Bounds on the spin states of a linear bridge between two t₂g² ions

The cluster has eight orbitals and eight electrons, with model parameters in eV:
- ions A and B: orbitals xz, yz and xy at ε = −1.2, with xy raised by 0.3; U = 5, J = 0.8
- ligand L: orbitals x and y at ε = 0; no interaction
Each atom has Σ εᵢnᵢ + U Σ nᵢ↑nᵢ↓, plus Kanamori's (U − 5J/2)nᵢnⱼ − 2J Sᵢ·Sⱼ + J(c†ᵢ↑c†ᵢ↓cⱼ↓cⱼ↑ + h.c.) for each pair of its orbitals. The hopping −t Σσ (c†ᵢσ cⱼσ + h.c.) has t = 0.6 for A(xz)–L(x), A(yz)–L(y), B(xz)–L(x) and B(yz)–L(y).

E(S) is this finite model's lowest energy with total spin S, measured from 0.4 eV, the rounded minimum without hopping. Which spin is lowest, and how much of the Hilbert space does a proof need?

Bounds are rounded outwards (lower ones down, upper ones up, after a tiny safety margin that can shift even round values). Unless stated otherwise, differences and percentages come from the printed numbers, and those marked ≤ are rounded up.

Write n(s) for an atom with n electrons and spin s. The atomic multiplets used below are
- A and B: 1(1/2) at −1.2; 2(1) at 0.2; 2(0) at 1.8; 3(1/2) at 6.846 and 8.554; 4(0) at 16.570 and 17
- L: 0 for any filling

Sort the states of spin S into classes by the multiplet on each atom, merging classes that differ by a symmetry of the bond pattern. If a state's parts have lengths xₖ, then ⟨H⟩ ≥ Σ fₖxₖ² − 2Σ τₖₗxₖxₗ, where fₖ is class k's atomic energy and τₖₗ, for l < k, is the norm of the hopping between two classes. So this comparison matrix's lowest eigenvalue bounds E(S) from below. H also conserves the parity of the electron count in each of {A(xz), L(x), B(xz)}, {A(yz), L(y), B(yz)}, A(xy) and B(xy), so each parity sector can have its own matrix, and E(S) is at least the least of their bounds. Numerically a lowest state lies in (even, even, even, even) for S = 0, 1 and 2. There the matrix has 75 classes for S = 0, 60 classes for S = 1 and 19 classes for S = 2, of which the table lists the main ones.

class | A L B | f | τ to earlier rows, S = 0 | τ to earlier rows, S = 1 | τ to earlier rows, S = 2 | x² at the bound, S = 0 | true weight
1 | 2(1) 4(0) 2(1) | 0 | – | – | – | 0.970 | 0.971
2 | 2(1) 4(0) 2(0) | 1.6 | no such state | – | no such state | – | –
3 | 3(1/2) 4(0) 1(1/2) | 5.246 | – | – | no such state | 0.0004 | 0.0004
4 | 3(1/2) 3(1/2) 2(1) | 6.646 | 0.986 to 1, 0.735 to 3 | 0.986 to 1, 0.697 to 2, 0.735 to 3 | 0.986 to 1 | 0.022 | 0.022
5 | 3(1/2) 4(0) 1(1/2) | 6.954 | – | – | no such state | 0.00008 | 0.00007
6 | 3(1/2) 3(1/2) 2(0) | 8.246 | 0.600 to 3 | 0.697 to 2, 0.600 to 3 | no such state | 0.00002 | <10⁻⁵
7 | 3(1/2) 3(1/2) 2(1) | 8.354 | 0.684 to 1, 0.735 to 5 | 0.684 to 1, 0.483 to 2, 0.735 to 5 | 0.684 to 1 | 0.007 | 0.006
8 | 3(1/2) 2(0) 3(1/2) | 13.292 | 1.05 to 4, 0.697 to 6 | 1.05 to 4, 0.697 to 6 | no such state | 0.0001 | 0.0001
9 | 3(1/2) 2(1) 3(1/2) | 13.292 | 0.349 to 4, 0.854 to 6 | 0.604 to 4, 0.697 to 6 | 0.697 to 4 | 0.00002 | 0.00002
10 | 3(1/2) 2(0) 3(1/2) | 15 | 0.513 to 4, 0.342 to 6, 0.740 to 7 | 0.513 to 4, 0.342 to 6, 0.740 to 7 | no such state | 0.00009 | 0.00008
11 | 3(1/2) 2(1) 3(1/2) | 15 | 0.171 to 4, 0.419 to 6, 0.247 to 7 | 0.342 to 4, 0.419 to 6, 0.493 to 7 | 0.342 to 4, 0.493 to 7 | 0.00001 | 0.00001
12 | 4(0) 2(0) 2(1) | 16.37 | no such state | 0.776 to 4, 0.182 to 7 | no such state | – | –
13 | 4(0) 2(1) 2(1) | 16.37 | 0.776 to 4, 0.182 to 7 | 0.776 to 4, 0.182 to 7 | 0.776 to 4, 0.182 to 7 | 0.00006 | 0.00006
14 | 4(0) 2(0) 2(1) | 16.8 | no such state | 0.483 to 4, 0.697 to 7 | no such state | – | –
the rest | … | … | … | … | … | 0.0001 | 0.00004

With their entries unrounded, the whole matrices' lowest eigenvalues are at least −0.20536, −0.22206 and −0.20026. Next, keep all states below a cut in f. Alone they give an upper bound. Keeping their coupling to the rest, whose own block is replaced by floors from its comparison matrix, gives a lower bound. For S = 0 the cuts keep 9, 9, 80, 329 and 801 of 1764 states. The last row is a verified diagonalization, and the others took 75 s in all.

method | E(0) | E(1) | E(2)
classes by charge alone | ≥ −0.6756 | ≥ −0.6246 | ≥ −0.5408
classes by multiplet | ≥ −0.2065 | ≥ −0.2462 | ≥ −0.2014
classes by multiplet and parity | ≥ −0.2054 | ≥ −0.2221 | ≥ −0.2003
cut at 1 eV | [−0.206, 0.001] | [−0.223, 0.001] | [−0.201, 0.001]
cut at 3 eV | [−0.206, 0.001] | [−0.223, 0.001] | [−0.201, 0.001]
cut at 6 eV | [−0.206, 0.001] | [−0.223, 0.001] | [−0.201, 0.001]
cut at 10 eV | [−0.2047, −0.1993] | [−0.2047, −0.1984] | [−0.1993, −0.1968]
cut at 16 eV | [−0.2042, −0.2026] | [−0.2026, −0.2011] | [−0.1993, −0.1980]
all states | [−0.20412, −0.20411] | [−0.20250, −0.20249] | [−0.19928, −0.19927]

For S = 0 the multiplet bound in the sector shown misses the last row's upper end by 0.00125 eV, or 0.61% of |E(0)|, which measures the gain from hopping. Making the true state's couplings between classes all negative accounts for 47% of the unrounded slack; that part is interference around loops of classes. The ground state is a singlet, as the same diagonalization puts the spins not shown at or above 4.216 eV, and the triplet is 1.61 to 1.63 meV higher. Given its upper bound, the rows down to the cut at 16 eV already exclude the other spins shown. Comparing the bounds by multiplet and parity with each other would wrongly favour S = 1. Successive intervals from S = 0 are in the ratio 1 : 1.99, where a Heisenberg coupling gives 1 : 2 and pure double exchange gives equal ones.

With every hopping scaled, the bound by multiplet and parity and a Lanczos vector give these brackets.

factor | E(0) | E(1) | E(2) | width/|E(0)|
0.25 | [−0.01266, −0.01265] | [−0.01272, −0.01264] | [−0.01264, −0.01263] | ≤0.08%
0.5 | [−0.05076, −0.05069] | [−0.0518, −0.0505] | [−0.05045, −0.05038] | 0.14%
1.5 | [−0.4725, −0.4641] | [−0.670, −0.456] | [−0.509, −0.440] | 1.8%
2 | [−1.129, −0.922] | [−1.885, −0.973] | [−1.495, −1.097] | 22%